# A lower bound from local energies: 6 electrons in 5 orbitals of propynal

Propynal (C₃H₂O, SMILES C#CC=O, with its heavy atoms numbered from the left). It lies in the xy plane. Bond lengths in Å: C3–O 1.20; C3–H6 1.11. We keep 6 electrons in 5 atom-centred combinations of RHF/6-31G orbitals, and freeze the other 22. They are 1 = pz(C3), 2 = pz(O), 3 = p(O), 4 = sp(C3→H6), 5 = s(H6). Only the Coulomb integrals (pp|qq) and the larger exchange integrals (pq|pq) are kept, and the mean field of the others is included in h.

H = Σ h_pq E_pq + ½ Σ (pq|rs) (E_pq E_rs − δ_qr E_ps), where E_pq = a†_p↑ a_q↑ + a†_p↓ a_q↓. It is defined by these rounded integrals, in units of 5 millihartree, with h_pq = h_qp and (pq|rs) = (qp|rs) = (rs|pq). Any others are zero.
h11 = −493, h22 = −607, h33 = −611, h44 = −538, h55 = −397, h12 = −37, h34 = −29, h35 = 9, h45 = −80
(11|11) = 125, (11|22) = 73, (11|33) = 72, (11|44) = 125, (11|55) = 74, (22|22) = 162, (22|33) = 143, (22|44) = 70, (22|55) = 48, (33|33) = 157, (33|44) = 72, (33|55) = 49, (44|44) = 165, (44|55) = 99, (55|55) = 161
(14|14) = 14, (23|23) = 8

Proved bounds are rounded outwards, and the gaps between them come from the printed numbers. Means, estimates and other approximate numbers below are rounded one at a time, so a list of them can miss its exact total in the last digit, and one that shows as zero may just be small. The bounds and gains that are used to compare choices come from unrounded coefficients, so a proof with rounded ones can differ from them. Choices that are combined are tuned again together, so their gains do not simply add.

The aim is to bound the lowest energy E with three up and three down electrons from below, using only a guess at the sizes of the ground state's amplitudes.

## A trial state

For an upper bound use a Gutzwiller state ψ. Start from the determinant with these molecular orbitals, given as unnormalized combinations of orbitals 1 to 5:
two electrons in each of (7, 10, 0, 0, 0), (0, 0, 10, 1, −1) and (0, 0, 0, 1, 1)
Expand it in occupations of the original orbitals, and multiply each term by g_p for every doubly occupied p, with g = (0.65, 0.65, 0.75, 0.95, 0.7).
Let z1 be the number of electrons in orbital 1 minus one, m1 its up electrons minus its down electrons, and so on. Summing exactly over the determinants of ψ gives, after rounding,
⟨z⟩ ≈ (−0.21, 0.21, 0.94, 0.15, −0.10)
⟨z²⟩ ≈ (0.35, 0.35, 0.94, 0.42, 0.41)
The off-diagonal elements of h contribute −234.918 to its energy and the rest of H −1910.097, both rounded up, so E ≤ −2145.01.

## One square for each pair of determinants

Choose any positive number u_I for each determinant I. If H connects I and J by the element t, take the vector v = u_J |I⟩ ± u_I |J⟩, with the sign of t. The nonnegative operator |t| v v†/(u_I u_J) has that same element, and has |t| u_J/u_I and |t| u_I/u_J on its diagonal. Subtracting one of these for every such pair leaves a diagonal operator, with the values
e_I = H_II − Σ_J |H_IJ| u_J/u_I, summed over J ≠ I.
So E is at least the lowest of these local energies, which is Barta's inequality. The off-diagonal elements of H are the h_pq, for an electron that moves between p and q, and the exchange integrals (pq|pq), for two opposite spins that change places or a pair that moves. Measure the local energies from −1961, the lowest H_II, and write a determinant by what each orbital holds.

Taking every u = 1 gives Gershgorin's bound.

The lowest local energies are those of these determinants, and of any with the same sum:
|↑↓2↑↓⟩: 0 − 2·80 − 2·37 − 29 − 9 = −272
|↑2↓↑↓⟩: 7 − 2·80 − 2·29 − 37 = −248
|↑↓2↓↑⟩: 14 − 2·80 − 2·37 − 29 − 14 − 9 = −272
So E ≥ −1961 − 272 = −2233. The mean local energy, weighted by u², is about −55.12.
That mean is the energy of u itself when the signs are ignored, so no choice of u can give a bound above it.

## Improving the guess

Raising u for a determinant raises its own local energy and lowers its neighbours'. So u should grow where the local energy is lowest. Take u to be a product of factors g^f, like a Jastrow factor, where each f is a simple function of the occupations. These are the families to try:
- each orbital's charge: z1, z2, z3, z4, z5
- Gutzwiller factors: z1², z2², z3², z4², z5²
- spins across the strong hops: m1 m2, m3 m4, m4 m5
- charges across the strong hops: z1 z2, z3 z4, z4 z5
- both ends of a strong hop charged: z1² z2², z3² z4², z4² z5²
- other pairs of charges: z1 z3, z1 z4, z1 z5, z2 z3, z2 z4
- other coupled spins: m1 m4, m2 m3, m3 m5
A family is promising if it accounts for much of the variation in the local energy. So each round shows the share of its variance, weighted by u², that a least-squares fit gains from the family. But the bound depends only on the lowest local energies, so a family helps only if it tells those determinants from their neighbours. The last column is the lowest local energy with that family added, when all the g are tuned to make it highest (computed, not proved). We take the best by that column, for up to four rounds. After each choice we tune the g with a preference for values near 1, round them, and then adjust them in steps of 0.01 to raise the bound. That preference, as well as the rounding, can leave the bound below the value in the table.

## Round 1

| family | share of the variance | lowest local energy |
| --- | --- | --- |
| each orbital's charge | 59% | −254.9 |
| Gutzwiller factors | 16% | −229.8 |
| spins across the strong hops | 16% | −239.4 |
| charges across the strong hops | 31% | −238.8 |
| both ends of a strong hop charged | 5% | −243.6 |
| other pairs of charges | 19% | −272.0 |
| other coupled spins | 0% | −264.7 |

Take Gutzwiller factors. Tuning, rounding and adjusting the g gives
u = 0.61^(z1²) · 1.65^(z2²) · 1.75^(z3²) · 0.87^(z4²) · 0.97^(z5²)

The lowest local energies are those of these determinants, and of any with the same sum, where the ratios are shown rounded:
|02↑2↓⟩: 35 − 80·1.11494 − 74·0.99354 − 29·2.01149 − 18·1.69750 − 14·1.00000 ≈ −230.61
|↑↓220⟩: 44 − 160·1.1850 − 74·1.0065 − 18·0.5891 ≈ −230.68
|02220⟩: 57 − 160·1.1850 − 74·0.9935 − 14·1.0000 − 18·0.5891 ≈ −230.72
So E ≥ −1961 − 230.73 = −2191.73. The mean local energy, weighted by u², is about −49.56.

## Round 2

| family | share of the variance | lowest local energy |
| --- | --- | --- |
| each orbital's charge | 42% | −207.9 |
| spins across the strong hops | 7% | −226.5 |
| charges across the strong hops | 47% | −209.8 |
| both ends of a strong hop charged | 2% | −226.5 |
| other pairs of charges | 17% | −211.9 |
| other coupled spins | 2% | −226.6 |

Take each orbital's charge. Tuning, rounding and adjusting the g gives
u = 0.61^(z1²) · 1.27^(z2²) · 0.88^(z3²) · 0.93^(z4²) · 0.89^(z5²) · 0.73^(z1) · 0.93^(z2) · 2.14^(z3) · 0.87^(z4) · 0.77^(z5)

The lowest local energies are those of these determinants, and of any with the same sum, where the ratios are shown rounded:
|↑2↓↑↓⟩: 7 − 80·0.93519 − 80·0.73256 − 29·2.01308 − 37·0.37702 − 29·0.33271 ≈ −208.40
|2↑↓02⟩: 172 − 160·1.36507 − 37·2.65237 − 9·2.74799 − 14·1.42034 − 29·0.38468 − 8·1.00000 ≈ −208.32
|20202⟩: 182 − 160·1.36507 − 74·1.64447 − 58·0.49675 − 14·1.42034 − 8·0.18886 ≈ −208.31
So E ≥ −1961 − 208.4 = −2169.4. The mean local energy, weighted by u², is about −99.12.

## Round 3

| family | share of the variance | lowest local energy |
| --- | --- | --- |
| spins across the strong hops | 25% | −205.1 |
| charges across the strong hops | 39% | −200.6 |
| both ends of a strong hop charged | 10% | −205.1 |
| other pairs of charges | 43% | −190.7 |
| other coupled spins | 7% | −205.3 |

Take other pairs of charges. Tuning, rounding and adjusting the g gives
u = 0.96^(z1²) · 0.69^(z2²) · 0.85^(z3²) · 0.98^(z4²) · 0.83^(z5²) · 0.46^(z1) · 1.61^(z2) · 3.12^(z3) · 0.69^(z4) · 0.62^(z5) · 0.88^(z1 z3) · 1.93^(z1 z4) · 1.9^(z1 z5) · 0.35^(z2 z3) · 1.09^(z2 z4)

The lowest local energies are those of these determinants, and of any with the same sum, where the ratios are shown rounded:
|↑↓2↑↓⟩: 0 − 80·0.905 − 80·0.731 − 37·0.922 − 37·0.476 − 29·0.255 − 9·0.194 ≈ −191.75
|↑2↓↑↓⟩: 7 − 80·0.9867 − 80·0.6705 − 29·1.2095 − 29·0.5737 − 37·0.3975 ≈ −192.00
|22200⟩: 119 − 14·12.462 − 58·1.813 − 18·1.738 ≈ −191.91
So E ≥ −1961 − 192 = −2153. The mean local energy, weighted by u², is about −124.36.

## Round 4

| family | share of the variance | lowest local energy |
| --- | --- | --- |
| spins across the strong hops | 37% | −190.0 |
| charges across the strong hops | 0% | −190.7 |
| both ends of a strong hop charged | 1% | −190.0 |
| other coupled spins | 9% | −190.0 |

Take spins across the strong hops. Tuning, rounding and adjusting the g gives
u = 1.04^(z1²) · 0.73^(z2²) · 1.18^(z4²) · 0.96^(z5²) · 0.46^(z1) · 1.32^(z2) · 2.86^(z3) · 0.81^(z4) · 0.72^(z5) · 1.24^(z1 z3) · 1.53^(z1 z4) · 1.51^(z1 z5) · 0.6^(z2 z3) · 1.09^(z2 z4) · 0.87^(m1 m2) · 0.93^(m3 m4) · 0.72^(m4 m5)

The lowest local energies are those of these determinants, and of any with the same sum, where the ratios are shown rounded:
|↑↓2↑↓⟩: 0 − 80·0.9176 − 80·0.7250 − 37·0.9171 − 37·0.4757 − 29·0.2406 − 9·0.1871 ≈ −191.60
|↑2↓↑↓⟩: 7 − 80·0.9301 − 80·0.6186 − 29·1.5357 − 37·0.4965 − 29·0.4065 ≈ −191.59
|02↑2↓⟩: 35 − 29·2.8227 − 80·0.7228 − 74·0.7406 − 9·2.7862 − 14·0.2715 − 9·0.3308 ≈ −191.34
So E ≥ −1961 − 191.61 = −2152.61. The mean local energy, weighted by u², is about −147.78.

## Where the slack is

The bound is about 7.60 below the upper bound. In ψ the squares account for 2.43 of that, and local energies above the lowest for 5.17. A perfect u would give about −2146.30 (computed, not proved), which is the lowest energy if every off-diagonal element of H is made negative. The rest of the way to E is the price of ignoring the signs, which can't all be favourable around every loop of moves.

## Result

So −2152.61 ≤ E ≤ −2145.01 is proved for this Hamiltonian. The window is 7.60 wide (about 38 millihartree). Diagonalizing in floating point gives E ≈ −2146.26, which isn't part of the proof.

# The same method for 6 electrons in 5 orbitals of propynal with its C3–H6 bond stretched to 1.30 Å

Propynal (C₃H₂O, SMILES C#CC=O, with its heavy atoms numbered from the left), with its C3–H6 bond stretched from 1.11 to 1.30 Å. It lies in the xy plane. Bond lengths in Å: C3–O 1.20. We keep 6 electrons in 5 atom-centred combinations of RHF/6-31G orbitals, and freeze the other 22. They are 1 = pz(C3), 2 = pz(O), 3 = p(O), 4 = sp(C3→H6), 5 = s(H6). Only the Coulomb integrals (pp|qq) and the larger exchange integrals (pq|pq) are kept, and the mean field of the others is included in h.

H = Σ h_pq E_pq + ½ Σ (pq|rs) (E_pq E_rs − δ_qr E_ps), where E_pq = a†_p↑ a_q↑ + a†_p↓ a_q↓. It is defined by these rounded integrals, in units of 5 millihartree, with h_pq = h_qp and (pq|rs) = (qp|rs) = (rs|pq). Any others are zero.
h11 = −483, h22 = −604, h33 = −608, h44 = −525, h55 = −383, h12 = −37, h34 = −28, h35 = 7, h45 = −60
(11|11) = 125, (11|22) = 73, (11|33) = 72, (11|44) = 122, (11|55) = 68, (22|22) = 162, (22|33) = 144, (22|44) = 69, (22|55) = 45, (33|33) = 158, (33|44) = 71, (33|55) = 47, (44|44) = 158, (44|55) = 89, (55|55) = 152
(14|14) = 14, (23|23) = 8

The aim is to bound the lowest energy E with three up and three down electrons from below, using only a guess at the sizes of the ground state's amplitudes.

## A trial state

For an upper bound use a Gutzwiller state ψ. Start from the determinant with these molecular orbitals, given as unnormalized combinations of orbitals 1 to 5:
two electrons in each of (7, 10, 0, 0, 0), (0, 0, 10, 1, −1) and (0, 0, 1, 19, 20)
Expand it in occupations of the original orbitals, and multiply each term by g_p for every doubly occupied p, with g = (0.65, 0.65, 0.7, 0.9, 0.65).
Summing exactly over the determinants of ψ gives, after rounding,
⟨z⟩ ≈ (−0.21, 0.21, 0.94, 0.11, −0.05)
⟨z²⟩ ≈ (0.35, 0.35, 0.94, 0.39, 0.37)
The off-diagonal elements of h contribute −195.06 to its energy and the rest of H −1890.20, both rounded up, so E ≤ −2085.26.

## One square for each pair of determinants

The off-diagonal elements of H are the h_pq, for an electron that moves between p and q, and the exchange integrals (pq|pq), for two opposite spins that change places or a pair that moves. Measure the local energies from −1941, the lowest H_II, and write a determinant by what each orbital holds.

Taking every u = 1 gives Gershgorin's bound.

The lowest local energies are those of these determinants, and of any with the same sum:
|↑↓2↑↓⟩: 0 − 2·60 − 2·37 − 28 − 7 = −229
|↑2↓↑↓⟩: 5 − 2·60 − 2·28 − 37 = −208
|↑↓2↓↑⟩: 14 − 2·60 − 2·37 − 28 − 14 − 7 = −229
So E ≥ −1941 − 229 = −2170. The mean local energy, weighted by u², is about −34.32.

## Improving the guess

Take u to be a product of factors g^f, like a Jastrow factor, where each f is a simple function of the occupations. These are the families to try:
- each orbital's charge: z1, z2, z3, z4, z5
- Gutzwiller factors: z1², z2², z3², z4², z5²
- spins across the strong hops: m1 m2, m3 m4, m4 m5
- charges across the strong hops: z1 z2, z3 z4, z4 z5
- both ends of a strong hop charged: z1² z2², z3² z4², z4² z5²
- other pairs of charges: z1 z3, z1 z4, z1 z5, z2 z3, z2 z4
- other coupled spins: m1 m4, m2 m3, m3 m5
The last column is the lowest local energy with that family added, when all the g are tuned to make it highest (computed, not proved).

## Round 1

| family | share of the variance | lowest local energy |
| --- | --- | --- |
| each orbital's charge | 58% | −213.7 |
| Gutzwiller factors | 18% | −187.0 |
| spins across the strong hops | 15% | −192.3 |
| charges across the strong hops | 25% | −196.3 |
| both ends of a strong hop charged | 7% | −197.4 |
| other pairs of charges | 22% | −229.0 |
| other coupled spins | 0% | −220.5 |

Take Gutzwiller factors. Tuning, rounding and adjusting the g gives
u = 0.6^(z1²) · 1.63^(z2²) · 1.6^(z3²) · 0.93^(z4²) · 0.85^(z5²)

The lowest local energies are those of these determinants, and of any with the same sum, where the ratios are shown rounded:
|↑↓2↑↓⟩: 0 − 120·0.7905 − 74·0.9780 − 28·0.5813 − 7·0.5313 ≈ −187.23
|↑2↓↑↓⟩: 5 − 120·0.7905 − 56·1.4880 − 37·0.3681 ≈ −186.81
|↑↓2↓↑⟩: 14 − 120·0.7905 − 74·0.9780 − 28·0.5813 − 14·1.0000 − 7·0.5313 ≈ −187.23
So E ≥ −1941 − 187.23 = −2128.23. The mean local energy, weighted by u², is about −35.05.

## Round 2

| family | share of the variance | lowest local energy |
| --- | --- | --- |
| each orbital's charge | 40% | −168.1 |
| spins across the strong hops | 7% | −185.4 |
| charges across the strong hops | 44% | −173.1 |
| both ends of a strong hop charged | 2% | −185.4 |
| other pairs of charges | 19% | −169.0 |
| other coupled spins | 2% | −185.4 |

Take each orbital's charge. Tuning, rounding and adjusting the g gives
u = 0.62^(z1²) · 1.28^(z2²) · 0.83^(z3²) · 1.01^(z4²) · 0.75^(z5²) · 0.72^(z1) · 0.93^(z2) · 2.18^(z3) · 0.87^(z4) · 0.79^(z5)

The lowest local energies are those of these determinants, and of any with the same sum, where the ratios are shown rounded:
|02↑2↓⟩: 25 − 74·0.9755 − 28·2.0592 − 60·0.6743 − 7·1.7178 − 14·0.6849 − 7·0.2256 ≈ −168.50
|02220⟩: 65 − 120·1.19874 − 74·0.97555 − 14·0.68490 − 14·0.58215 ≈ −168.78
|↑↓202⟩: 93 − 120·1.454 − 37·1.025 − 56·0.476 − 37·0.614 ≈ −168.78
So E ≥ −1941 − 168.78 = −2109.78. The mean local energy, weighted by u², is about −72.60.

## Round 3

| family | share of the variance | lowest local energy |
| --- | --- | --- |
| spins across the strong hops | 21% | −167.6 |
| charges across the strong hops | 34% | −163.2 |
| both ends of a strong hop charged | 8% | −167.6 |
| other pairs of charges | 41% | −151.4 |
| other coupled spins | 7% | −167.6 |

Take other pairs of charges. Tuning, rounding and adjusting the g gives
u = 0.97^(z1²) · 0.69^(z2²) · 0.9^(z3²) · 0.97^(z4²) · 0.77^(z5²) · 0.46^(z1) · 1.61^(z2) · 2.79^(z3) · 0.73^(z4) · 0.67^(z5) · 0.94^(z1 z3) · 1.84^(z1 z4) · 1.8^(z1 z5) · 0.37^(z2 z3) · 1.11^(z2 z4)

The lowest local energies are those of these determinants, and of any with the same sum, where the ratios are shown rounded:
|02↑2↓⟩: 25 − 28·2.3138 − 74·0.7076 − 60·0.6710 − 7·2.0446 − 14·0.3223 − 7·0.2349 ≈ −152.88
|↑↓220⟩: 53 − 120·1.229 − 37·1.001 − 37·0.447 − 14·0.347 ≈ −152.91
|02220⟩: 65 − 120·1.1316 − 74·0.9988 − 14·0.4891 − 14·0.0879 ≈ −152.78
So E ≥ −1941 − 152.92 = −2093.92. The mean local energy, weighted by u², is about −96.07.

## Round 4

| family | share of the variance | lowest local energy |
| --- | --- | --- |
| spins across the strong hops | 35% | −151.2 |
| charges across the strong hops | 0% | −151.4 |
| both ends of a strong hop charged | 1% | −151.2 |
| other coupled spins | 9% | −151.2 |

None of these beats the previous table's best by more than 2 millihartree, so stop.

## Where the slack is

The bound is about 8.66 below the upper bound. In ψ the squares account for 4.67 of that, and local energies above the lowest for 3.99. A perfect u would give about −2086.98 (computed, not proved), which is the lowest energy if every off-diagonal element of H is made negative. The rest of the way to E is the price of ignoring the signs, which can't all be favourable around every loop of moves.

## Result

So −2093.92 ≤ E ≤ −2085.26 is proved for this Hamiltonian. The window is 8.66 wide (about 43 millihartree). Diagonalizing in floating point gives E ≈ −2086.93, which isn't part of the proof.

# The same method for 6 electrons in 5 orbitals of propynal with its C3–H6 bond stretched to 2.85 Å

Propynal (C₃H₂O, SMILES C#CC=O, with its heavy atoms numbered from the left), with its C3–H6 bond stretched from 1.11 to 2.85 Å. It lies in the xy plane. Bond lengths in Å: C3–O 1.20. We keep 6 electrons in 5 atom-centred combinations of RHF/6-31G orbitals, and freeze the other 22. They are 1 = pz(C3), 2 = pz(O), 3 = p(O), 4 = sp(C3→H6), 5 = s(H6). Only the Coulomb integrals (pp|qq) and the larger exchange integrals (pq|pq) are kept, and the mean field of the others is included in h. Off-diagonal elements of h that are smaller than 30 millihartree are dropped.

H = Σ h_pq E_pq + ½ Σ (pq|rs) (E_pq E_rs − δ_qr E_ps), where E_pq = a†_p↑ a_q↑ + a†_p↓ a_q↓. It is defined by these rounded integrals, in units of 5 millihartree, with h_pq = h_qp and (pq|rs) = (qp|rs) = (rs|pq). Any others are zero.
h11 = −437, h22 = −588, h33 = −592, h44 = −451, h55 = −273, h12 = −36, h34 = −27, h45 = −10
(11|11) = 126, (11|22) = 73, (11|33) = 72, (11|44) = 110, (11|55) = 39, (22|22) = 163, (22|33) = 145, (22|44) = 67, (22|55) = 31, (33|33) = 160, (33|44) = 69, (33|55) = 31, (44|44) = 128, (44|55) = 46, (55|55) = 116
(14|14) = 10, (23|23) = 8

The aim is to bound the lowest energy E with three up and three down electrons from below, using only a guess at the sizes of the ground state's amplitudes.

## A trial state

For an upper bound use a Gutzwiller state ψ. Start from the determinant with these molecular orbitals, given as unnormalized combinations of orbitals 1 to 5:
two electrons in each of (31, 50, 0, 0, 0), (0, 0, 50, 9, −12) and (0, 0, 7, 14, 50)
Expand it in occupations of the original orbitals, and multiply each term by g_p for every doubly occupied p, with g = (0.65, 0.65, 0.55, 0.95, 0.05).
Summing exactly over the determinants of ψ gives, after rounding,
⟨z⟩ ≈ (−0.29, 0.29, 0.85, 0.14, 0.00)
⟨z²⟩ ≈ (0.39, 0.39, 0.85, 0.18, 0.05)
The off-diagonal elements of h contribute −90.85 to its energy and the rest of H −1759.15, both rounded up, so E ≤ −1850.00.

## One square for each pair of determinants

The off-diagonal elements of H are the h_pq, for an electron that moves between p and q, and the exchange integrals (pq|pq), for two opposite spins that change places or a pair that moves. Measure the local energies from −1791, the lowest H_II, and write a determinant by what each orbital holds.

Taking every u = 1 gives Gershgorin's bound.

The lowest local energies are those of these determinants, and of any with the same sum:
|↑↓2↑↓⟩: 0 − 2·36 − 27 − 2·10 = −119
|↑↓2↓↑⟩: 10 − 2·36 − 3·10 − 27 = −119
|02↑2↓⟩: 12 − 2·36 − 27 − 2·10 = −107
So E ≥ −1791 − 119 = −1910. The mean local energy, weighted by u², is about 27.96.

## Improving the guess

Take u to be a product of factors g^f, like a Jastrow factor, where each f is a simple function of the occupations. These are the families to try:
- each orbital's charge: z1, z2, z3, z4, z5
- Gutzwiller factors: z1², z2², z3², z4², z5²
- spins across the strong hops: m1 m2, m3 m4
- charges across the strong hops: z1 z2, z3 z4
- both ends of a strong hop charged: z1² z2², z3² z4²
- other pairs of charges: z1 z3, z1 z4, z2 z3, z2 z4, z4 z5
- other coupled spins: m1 m4, m2 m3, m4 m5
The last column is the lowest local energy with that family added, when all the g are tuned to make it highest (computed, not proved).

## Round 1

| family | share of the variance | lowest local energy |
| --- | --- | --- |
| each orbital's charge | 58% | −108.1 |
| Gutzwiller factors | 25% | −102.8 |
| spins across the strong hops | 6% | −112.8 |
| charges across the strong hops | 1% | −114.0 |
| both ends of a strong hop charged | 5% | −109.5 |
| other pairs of charges | 33% | −111.9 |
| other coupled spins | 6% | −111.3 |

Take Gutzwiller factors. Tuning, rounding and adjusting the g gives
u = 0.99^(z1²) · 0.98^(z2²) · 1.09^(z3²) · 1.06^(z4²) · 0.31^(z5²)

The lowest local energies are those of these determinants, and of any with the same sum, where the ratios are shown rounded:
|↑↓2↑↓⟩: 0 − 72·0.9702 − 27·0.9725 − 20·0.3286 ≈ −102.68
|02↑2↓⟩: 12 − 72·1.03072 − 27·1.02830 − 10·1.00000 − 10·0.29245 ≈ −102.90
|02↑↓2⟩: 68 − 72·1.0307 − 54·1.1554 − 10·3.4194 ≈ −102.80
So E ≥ −1791 − 102.91 = −1893.91. The mean local energy, weighted by u², is about 2.34.

## Round 2

| family | share of the variance | lowest local energy |
| --- | --- | --- |
| each orbital's charge | 54% | −88.7 |
| spins across the strong hops | 6% | −102.8 |
| charges across the strong hops | 3% | −98.5 |
| both ends of a strong hop charged | 0% | −102.8 |
| other pairs of charges | 63% | −86.3 |
| other coupled spins | 2% | −101.8 |

Take other pairs of charges. Tuning, rounding and adjusting the g gives
u = 0.9^(z1²) · 0.9^(z2²) · 1.17^(z3²) · 0.62^(z4²) · 0.47^(z5²) · 1.23^(z1 z3) · 1.49^(z2 z3) · 1.67^(z2 z4) · 0.46^(z4 z5)

The lowest local energies are those of these determinants, and of any with the same sum, where the ratios are shown rounded:
|↑↓2↑↓⟩: 0 − 36·0.981 − 36·0.669 − 27·0.530 − 20·0.633 ≈ −86.37
|↑↓2↓↑⟩: 10 − 36·0.981 − 36·0.669 − 27·0.530 − 20·0.633 − 10·1.000 ≈ −86.37
|02202⟩: 136 − 72·1.7020 − 20·2.6362 − 54·0.8742 ≈ −86.47
So E ≥ −1791 − 86.48 = −1877.48. The mean local energy, weighted by u², is about −15.86.

## Round 3

| family | share of the variance | lowest local energy |
| --- | --- | --- |
| each orbital's charge | 28% | −68.3 |
| spins across the strong hops | 13% | −86.3 |
| charges across the strong hops | 4% | −83.5 |
| both ends of a strong hop charged | 4% | −86.3 |
| other coupled spins | 6% | −84.7 |

Take each orbital's charge. Tuning, rounding and adjusting the g gives
u = 0.8^(z1²) · 0.83^(z2²) · 1.05^(z3²) · 0.94^(z4²) · 0.26^(z5²) · 1.15^(z1 z3) · 1.24^(z1 z4) · 0.73^(z2 z3) · 1.38^(z2 z4) · 0.94^(z4 z5) · 0.49^(z1) · 1.09^(z2) · 1.75^(z3) · 0.93^(z4) · 1.13^(z5)

The lowest local energies are those of these determinants, and of any with the same sum, where the ratios are shown rounded:
|↑↓2↑↓⟩: 0 − 36·0.9376 − 36·0.4702 − 27·0.4758 − 10·0.3159 − 10·0.2140 ≈ −68.83
|↑↓2↓↑⟩: 10 − 36·0.9376 − 36·0.4702 − 27·0.4758 − 10·1.0000 − 10·0.3159 − 10·0.2140 ≈ −68.83
|02↑2↓⟩: 12 − 72·0.6083 − 27·1.1989 − 10·0.3020 − 10·0.1458 ≈ −68.65
So E ≥ −1791 − 68.83 = −1859.83. The mean local energy, weighted by u², is about −36.79.

## Round 4

| family | share of the variance | lowest local energy |
| --- | --- | --- |
| spins across the strong hops | 28% | −68.3 |
| charges across the strong hops | 0% | −68.3 |
| both ends of a strong hop charged | 0% | −68.3 |
| other coupled spins | 13% | −67.5 |

Take other coupled spins. Tuning, rounding and adjusting the g gives
u = 0.73^(z1²) · 0.91^(z2²) · 0.88^(z3²) · 0.98^(z4²) · 0.26^(z5²) · 1.28^(z1 z3) · 1.28^(z1 z4) · 0.83^(z2 z3) · 1.43^(z2 z4) · 0.85^(z4 z5) · 0.52^(z1) · 1.18^(z2) · 1.67^(z3) · 0.88^(z4) · 1.09^(z5) · 1.02^(m1 m4) · 1.01^(m2 m3) · 0.84^(m4 m5)

The lowest local energies are those of these determinants, and of any with the same sum, where the ratios are shown rounded:
|↑↓2↑↓⟩: 0 − 36·0.9583 − 36·0.4426 − 27·0.4785 − 10·0.3058 − 10·0.1993 ≈ −68.40
|↑↓2↓↑⟩: 10 − 36·0.9970 − 36·0.4605 − 27·0.5078 − 10·0.7056 − 10·0.3181 − 10·0.2074 ≈ −68.49
|22002⟩: 172 − 20·5.87 − 10·6.93 − 8·6.71 ≈ −68.38
So E ≥ −1791 − 68.5 = −1859.5. The mean local energy, weighted by u², is about −42.55.

## Where the slack is

The bound is about 9.50 below the upper bound. In ψ the squares account for 5.93 of that, and local energies above the lowest for 3.57. A perfect u would give about −1853.95 (computed, not proved), which is the lowest energy if every off-diagonal element of H is made negative. The rest of the way to E is the price of ignoring the signs, which can't all be favourable around every loop of moves.

## Result

So −1859.50 ≤ E ≤ −1850.00 is proved for this Hamiltonian. The window is 9.50 wide (about 48 millihartree). Diagonalizing in floating point gives E ≈ −1853.84, which isn't part of the proof.